A correlation in the Blume–Capel model on the bilayer Lieb lattice

The infinite bilayer Lieb lattice has sites A to F in each cell (x,y). The bonds are A–B, A–C, A–C(−1,0), A–E, A–E(0,−1), B–D, B–D(−1,0), B–F, B–F(0,−1), C–D, E–F and their translates, where a bare letter means cell 0. Each site has a spin σ = +1, 0 or −1. The Boltzmann weight has a factor (2/3)^(σᵢσⱼ) for each bond. Bound ⟨σᵢσⱼ⟩ on sites A and C(−1,0), averaged over the lattice's symmetries, in any periodic Gibbs state.

Bounds are rounded outwards (lower ones down, upper ones up), and the gaps between them come from the printed numbers.

Averaging over lattice symmetries and reversing all spins keeps a state Gibbs. In a Gibbs state any finite set of free sites has Boltzmann probabilities given its boundary (the Dobrushin–Lanford–Ruelle equations), but the boundary's distribution is unknown. So any quantity's average lies between its least and greatest conditional mean, and terms that average to zero by symmetry may be added to it first. The tables give these conditional means, with one boundary state for each distinct row of means, and in each ⟨X⟩ is the wanted average.

Let site 0 = C be free, with the boundary 1 = A, 2 = A(1,0), 3 = D. Take X = (σ₀σ₁ + σ₀σ₂)/2, Y = σ₀² and V = σ₃². By symmetry ⟨Y⟩ = ⟨V⟩.
boundary | odds +:0:− | X | Y | V | X − (2/11)(Y − V)
+++ | 64:216:729 | −0.659 | 0.786 | 1 | −0.620
++0 | 16:36:81 | −65/133 | 97/133 | 0 | −909/1463
++− | 4:6:9 | −5/19 | 13/19 | 1 | −0.206
+0+ | 16:36:81 | −65/266 | 97/133 | 1 | −0.195
+00 | 4:6:9 | −5/38 | 13/19 | 0 | −0.256
+0− | 1:1:1 | 0 | 2/3 | 1 | 0.061
+−+ | 4:6:9 | 0 | 13/19 | 1 | 0.057
+−0 | 1:1:1 | 0 | 2/3 | 0 | −0.121
X − (2/11)(Y − V) is least at ++0, so ⟨X⟩ ≥ −909/1463. X is greatest at +0−, +−+ and +−0, so ⟨X⟩ ≤ 0.

Using every such identity gives a linear program for the boundary states' probabilities. Each row below adds one set of free sites, which replaces any that it contains. Gaps are relative to |⟨σᵢσⱼ⟩|, which is 0.218 at the Monte Carlo estimate.
region added | unknowns | ⟨σᵢσⱼ⟩ ≥ | ⟨σᵢσⱼ⟩ ≤ | gap | time
each single site | 44 | −0.503 | 0.000 | 231% | 0.02 s
C, D | 51 | −0.412 | 0.000 | 189% | 0.02 s
C(−1,0), A | 261 | −0.361 | −0.110 | 115% | 0.1 s
A, B | 560 | −0.361 | −0.113 | 114% | 0.6 s
C(−1,0), D(−1,0), A | 543 | −0.331 | −0.129 | 93% | 0.7 s
C(−1,0), A, C | 953 | −0.324 | −0.141 | 84% | 3 s
C(−1,0), D(−1,0), A, C | 1,029 | −0.314 | −0.146 | 77% | 6 s
C(−1,0), D(−1,0), A, C, D | 709 | −0.312 | −0.148 | 75% | 4 s

In row 3, the range is [−0.552, 0.175] from one region and its own symmetries alone, [−0.451, 0.072] with identities between single sites and [−0.369, −0.103] with those between pairs. With the weight (2/3)^(σᵢσⱼ) changed to w^(σᵢσⱼ), row 3 gives [−0.952, −0.175] at w = 1/3, [−0.757, −0.147] at w = 1/2, [−0.144, −0.074] at w = 4/5 and [−0.074, −0.049] at w = 7/8.